Forces and potentials from energy bounds for ¹Σ⁺ and ³Σ⁺ in two electrons on charges 3/2 and 1 at R = 3 bohr

Two electrons move in the continuum around fixed point charges: X(1) and X(2) are a distance R apart, where R = 3. In atomic units Ĥ = h₁ + h₂ + 1/r₁₂, with h = −∇²/2 − (3/2)/r_X(1) − 1/r_X(2). Energies omit the Coulomb energy among the centres, (3/2)/3 = 0.5. The point group is C∞v, of whose rotations about the z axis only multiples of 45° are used to sort the states. In each of the sectors ¹Σ⁺ (totally symmetric) and ³Σ⁺, the levels are E₀ ≤ E₁ ≤ …, with each multiplet counted once. What does an enclosure of E₀ prove about the exact state?

Bounds are rounded outwards (lower ones and ρ down, upper ones up), and the factor 2λ + 2c − s is rounded up. Relative widths come from the printed numbers.

Certified lower bounds on the levels of h include −1.4680 (1σ), −0.9688 (2σ), −0.4871 (3σ) and −0.4333 (4σ). Their sums bound the levels of Ĥ, as the repulsion is positive. Bazley's projection, 1/r₁₂ ≥ (Q r₁₂ Q)⁻¹ with Q spanned by the pairs of 35 orbitals, restores part of it:

sector | some low configurations without repulsion | Bazley's E₀ ≥ | Bazley's E₁ ≥
¹Σ⁺ | (1σ)² −2.9360, 1σ 2σ −2.4368, 1σ 3σ −1.9551 | −2.2494 | −2.0086
³Σ⁺ | 1σ 2σ −2.4368, 1σ 3σ −1.9551, 1σ 4σ −1.9013 | −2.1085 | −1.6901

A normalized ψ of K correlated Gaussians has λ = ⟨Ĥ⟩ and r = (Ĥ − λ)ψ. Even with half its kinetic energy, h is certified to stay above −2.8. So with T the electrons' kinetic energy and any s > 0, Ĥ + c ≥ (T + s)/2 for c = 5.6 + s/2. Given ρ ≤ E₁ and μ ≥ ⟨r|(Ĥ + c)⁻¹|r⟩, the weighted Temple inequality bounds λ − E₀ by ε = μ(ρ + c)/(ρ − λ). Where Bazley's bound on E₀ is closer, ε is the distance to that. The part χ of ψ orthogonal to the exact state lies above ρ and has ⟨χ|Ĥ − E₀|χ⟩ ≤ ε, so ‖χ‖² ≤ b = ε/(ρ − λ) and ⟨χ|T|χ⟩ ≤ τ = 2ε + (2λ + 2c − s)b. By hydrogen's inequality ⟨χ|1/r|χ⟩ ≤ ‖χ‖‖∇χ‖, its 1/r₁₂ is at most √(bτ), and its Σ1/r over both electrons twice that. For an operator A ≥ 0, √⟨A⟩ obeys the triangle inequality, so the exact mean lies between the two values (√⟨ψ|A|ψ⟩ ± √⟨χ|A|χ⟩)², once the larger is divided by 1 − b. Each step is rounded outwards, with μ covering the rounding of λ, and each ± has one more unit in its last digit for the rounding of the root before it.

¹Σ⁺ has ρ = −2.009, s = 2 and c = 6.6. Some smaller bases give:

K | λ | μ | ε | b | τ | √(T in ψ) ± √τ | exact T
32 | −2.2237 | 0.000814 | 0.0175 | 0.0816 | 0.587 | 1.214 ± 0.768 | [0.1, 4.3]
64 | −2.22406 | 8.02×10⁻⁵ | 0.00172 | 0.00800 | 0.0576 | 1.214 ± 0.241 | [0.9, 2.2]
128 | −2.224096 | 4.84×10⁻⁶ | 0.000104 | 0.000484 | 0.00348 | 1.2142 ± 0.0591 | [1.33, 1.63]

At K = 256 (42 s), λ = −2.2240979 and μ = 6.94×10⁻⁷. Rounding up, ε = 0.0000149, b = 0.0000149/0.2150979 = 6.93×10⁻⁵, τ = 2·0.0000149 + 6.76·6.93×10⁻⁵ = 0.000499 and √(bτ) = 0.000186.

A | mean in ψ | its root ± √(bound in χ) | exact mean | relative width
T | 1.47420 | 1.2142 ± 0.0225 | [1.42, 1.53] | 7.5%
1/r₁₂ | 0.50319 | 0.7094 ± 0.0138 | [0.483, 0.524] | 8.1%
Σ1/r_X(1) | 2.10256 | 1.4500 ± 0.0194 | [2.04, 2.16] | 5.7%
Σ1/r_X(2) | 1.04765 | 1.0235 ± 0.0194 | [1.008, 1.088] | 7.6%

³Σ⁺ has ρ = −1.691, s = 2 and c = 6.6. Some smaller bases give:

K | λ | μ | ε | b | τ | √(T in ψ) ± √τ | exact T
32 | −2.10208 | 0.000444 | 0.00531 | 0.0130 | 0.102 | 1.312 ± 0.321 | [0.9, 2.8]
64 | −2.102256 | 3.83×10⁻⁵ | 0.000458 | 0.00112 | 0.00876 | 1.3125 ± 0.0937 | [1.48, 1.98]
128 | −2.1022709 | 2.97×10⁻⁶ | 0.0000355 | 8.64×10⁻⁵ | 0.000676 | 1.3125 ± 0.0261 | [1.65, 1.80]

At K = 256 (43 s), λ = −2.10227191 and μ = 4.16×10⁻⁷. Rounding up, ε = 0.00000497, b = 0.00000497/0.41127191 = 1.21×10⁻⁵, τ = 2·0.00000497 + 7.00·1.21×10⁻⁵ = 9.47×10⁻⁵ and √(bτ) = 3.39×10⁻⁵.

A | mean in ψ | its root ± √(bound in χ) | exact mean | relative width
T | 1.722598 | 1.31248 ± 0.00975 | [1.697, 1.749] | 3.0%
1/r₁₂ | 0.319173 | 0.56495 ± 0.00584 | [0.312, 0.326] | 4.4%
Σ1/r_X(1) | 1.846762 | 1.35896 ± 0.00825 | [1.824, 1.870] | 2.5%
Σ1/r_X(2) | 1.373900 | 1.17213 ± 0.00825 | [1.354, 1.394] | 2.9%

The total energy E is E₀ ∈ [λ − ε, λ] plus the centres' own 0.5. The virial theorem gives the force on a uniform stretch, −R dE/dR = E + ⟨T⟩:

state | E | E + ⟨T⟩ | dE/dR | the frame tends to
¹Σ⁺ | [−1.7242, −1.7240] | [−0.3042, −0.1940] | [0.064, 0.102] | shrink
³Σ⁺ | [−1.6023, −1.6022] | [0.0947, 0.1468] | [−0.049, −0.031] | expand

The exact means are ordered as follows.
T: ¹Σ⁺ < ³Σ⁺
1/r₁₂: ³Σ⁺ < ¹Σ⁺
Σ1/r_X(1): ³Σ⁺ < ¹Σ⁺
Σ1/r_X(2): ¹Σ⁺ < ³Σ⁺